An electron around a charged core in a spherical shell with a Robin wall: local-energy bounds

In effective atomic units, H = −½∇² + 1/r acts in the 3D continuum region 0.5 < r < 1, with ψ = 0 at r = 0.5 and ∂ψ/∂r = 0.25ψ at r = 1. Bound E, the lowest level with ℓ = 0, from both sides. Levels are counted within that sector.

Bounds, including intermediate ones, are rounded outwards (lower ones down, upper ones up). Gaps and shortfalls come from the printed numbers.

Since 1/r ≥ 1, and the lowest level without it is at least 2.088, E ≥ 3.088.

Put r = 0.5 + ½x and write the radial function as f(x)/r. On 0 < x < 1,
  Hf = [−(2 + 2x)f″ + 2f]/(1 + x).
The boundary conditions are f(0) = 0 and f′(1) = (5/8)f(1). If f > 0 inside, E lies between the extremes of the local energy e = Hf/f (Barta). For e to stay finite, f needs f″(0) = 0.

Degree 3 allows:
  f = x(19 − 3x²) = 19x − 3x³,
  f′ = 19 − 9x²,
  f″ = −18x,
  (1 + x)·Hf = 74x + 36x² − 6x³,
  e = (74 + 36x − 6x²)/(19 + 19x − 3x² − 3x³).
Expand both polynomials in x^j(1 − x)^(3 − j):
j | numerator | denominator | ratio
0 | 74 | 19 | 3.895
1 | 258 | 76 | 3.395
2 | 288 | 92 | 3.130
3 | 104 | 32 | 3.250
The denominators are positive, so f has no other zero and e is a weighted mean of the ratios. Rows 2 and 0 prove 3.130 ≤ E ≤ 3.895.

Degree 6 does better:
  f = x(179 − 19x² − 14x³ + 7x⁴ − x⁵) = 179x − 19x³ − 14x⁴ + 7x⁵ − x⁶,
  f′ = 179 − 57x² − 56x³ + 35x⁴ − 6x⁵,
  f″ = −114x − 168x² + 140x³ − 30x⁴,
  (1 + x)·Hf = 586x + 564x² + 18x³ − 248x⁴ + 74x⁵ − 2x⁶,
  e = (586 + 564x + 18x² − 248x³ + 74x⁴ − 2x⁵)/(179 + 179x − 19x² − 33x³ − 7x⁴ + 6x⁵ − x⁶).
Expand both polynomials in x^j(1 − x)^(6 − j):
j | numerator | denominator | ratio
0 | 586 | 179 | 3.2737
1 | 4080 | 1253 | 3.2562
2 | 11628 | 3561 | 3.2654
3 | 17184 | 5261 | 3.2663
4 | 13868 | 4255 | 3.2592
5 | 5810 | 1786 | 3.2531
6 | 992 | 304 | 3.2632
Rows 5 and 0, rounded outwards, prove 3.2530 ≤ E ≤ 3.2738. Subdivision sharpens that to 3.2584 ≤ E ≤ 3.2738, with e least near x = 0.81.

The next level in the sector is Δ ≈ 40.0 higher. Polynomials fitted to flatten e about a numerical solution's energy, checked exactly, give:
degree | lower | upper | gap/Δ | seconds
5 | 3.246 | 3.275 | 7.3e-4 | 0.008
7 | 3.25982 | 3.26082 | 2.5e-5 | 0.01
9 | 3.260292 | 3.260325 | 8.3e-7 | 0.01

At E ≈ 3.260 the eigenfunction's series begins x − 0.105x³ − 0.0833x⁴ + 0.0533x⁵, and f/179 begins x − 0.106x³ − 0.0782x⁴ + 0.0391x⁵. The printed f of degree 6 has ⟨r⟩ ≈ 0.8665, against 0.8665 for the eigenfunction (both uncertified). Its bounds are 3.9e-4 Δ apart, while its mean energy agrees with E to 1e-8 Δ. The comparison bound falls short of the best upper bound by 0.0043 Δ (potential's minimum).

Local-energy bounds on the lowest level at four values of ℓ:
ℓ | lower | upper
0 | 3.260 | 3.261
1 | 4.651 | 4.652
2 | 7.413 | 7.414
3 | 11.507 | 11.508
So E lies below every level of ℓ = 1, 2 and 3.